Bounds on the charge gap of acrylic acid in the Hubbard model

The molecule is C₃H₄O₂, with the SMILES C=CC(=O)O. Its five heavy atoms, numbered in that order, have one π orbital each, and the four bonds are 1–2–3–4 and 3–5. The Hamiltonian is H = −t Σ hᵢⱼ + Σ εᵢnᵢ + U Σ nᵢ↑nᵢ↓, where hᵢⱼ = Σσ (c†ᵢσ cⱼσ + h.c.) hops along a bond. Here t = 1 and U = 2, so energies are in units of t. The site energy εᵢ is −1 on oxygen 4, −3 on oxygen 5, and 0 elsewhere.

E(N) is the lowest energy of this finite lattice model with N π electrons and any spin. We bound Δ = E(7) + E(5) − 2E(6), the model's ionization energy less its electron affinity.

Bounds are rounded outwards (lower ones down, upper ones up). Differences and percentages come from the printed numbers.

The Hückel levels are −3.3795, −1.6708, −1, 0.4399 and 1.6105, so six free electrons close a shell below a gap of 1.4399. Atom by atom, the frontier orbitals are (0.58, 0.58, 0, −0.58, 0) at −1 and (0.67, −0.30, −0.54, 0.38, 0.16) at 0.4399.

energy | N = 5 | N = 6 | N = 7 | second difference
free electrons | −11.1006 | −12.1006 | −11.6607 | 1.4399
least interaction energy | 0 | 2 | 4 | 0
best determinant found (upper bounds) | −8.255 | −8.027 | −6.632 | 1.167
numerical eigenvector (upper bounds) | −8.431 | −8.349 | −6.776 | 1.491

The numerical eigenvectors have spins 1/2, 0 and 1/2. To prove Δ > 0, lower bounds on E(5) and E(7) must add up to more than 2×(−8.349) = −16.698. For each N we minimize ⟨H⟩ over moments for which ⟨A†B⟩ is a positive semidefinite matrix and ⟨A†(Σnᵢ − N)⟩ = 0, and verify the dual solution in interval arithmetic. For N = 5 and 7 every multiplet has a member with total Sᶻ = ½, so that is fixed too. Operators that lead to an impossible sector are set to annihilate the state. Rung 0 draws A and B from 1, cᵢσ, nᵢ, nᵢ↑nᵢ↓, cᵢ↑cᵢ↓ and the spins Sᵢ, and each later rung adds a family, all together with adjoints, spin-rotated images and i ↔ j.

rung | added | most moments | seconds | E(5) ≥ | E(6) ≥ | E(7) ≥ | Δ ≥ | Δ ≤
0 | – | 145 | 0.2 | −9.418 | −9.776 | −7.657 | −0.377 | 4.345
1 | nᵢ↓cᵢ↑ on the 5 atoms | 205 | 0.2 | −8.592 | −8.430 | −6.869 | 1.237 | 1.653
2 | Sᶻᵢcⱼ↑ + S⁻ᵢcⱼ↓ on the 4 bonds | 353 | 0.6 | −8.467 | −8.376 | −6.798 | 1.433 | 1.545
3 | Sᶻᵢcₖ↑ + S⁻ᵢcₖ↓ on the 4 pairs i, k two bonds apart | 580 | 1.6 | −8.453 | −8.358 | −6.788 | 1.457 | 1.509
4 | c†c and cc on all 10 pairs (the D, Q and G conditions) | 847 | 6.4 | −8.437 | −8.353 | −6.777 | 1.484 | 1.499

Rung 1 is the first to prove Δ > 0. By the last, six electrons are favoured over both 5 and 7 for every chemical potential between −8.349 + 8.437 = 0.088 and −6.777 + 8.349 = 1.572. From rung 3 on, the interaction provably widens the free gap of 1.4399. Rung 1 shows that the determinants' 1.167 is too low. The last brackets on the three energies are 0.006, 0.004 and 0.001 wide, which makes that on Δ 0.015 wide, or 1.0% of the trial states' |Δ|.

Rung 4 gives these bounds when it is told less about the sector.

rung 4 with | E(5) ≥ | E(6) ≥ | E(7) ≥ | Δ ≥ | Δ ≤
no condition on Sᶻ | −8.448 | −8.353 | −6.788 | 1.462 | 1.499
only ⟨Σnᵢ⟩ = N | −8.448 | −8.353 | −6.788 | 1.462 | 1.499

These are some of the last rung's uncertified moments, with the trial states' in brackets.

moment | N = 5 | N = 6 | N = 7
⟨n₁⟩ | 0.720 (0.719) | 0.953 (0.954) | 1.175 (1.175)
⟨n₂⟩ | 0.832 (0.832) | 0.989 (0.989) | 1.172 (1.172)
⟨n₃⟩ | 0.684 (0.682) | 0.846 (0.845) | 1.063 (1.063)
⟨n₄⟩ | 0.979 (0.979) | 1.325 (1.325) | 1.660 (1.660)
⟨n₅⟩ | 1.785 (1.788) | 1.887 (1.887) | 1.931 (1.931)
Σ⟨nᵢ↑nᵢ↓⟩ | 1.127 (1.133) | 1.659 (1.662) | 2.340 (2.340)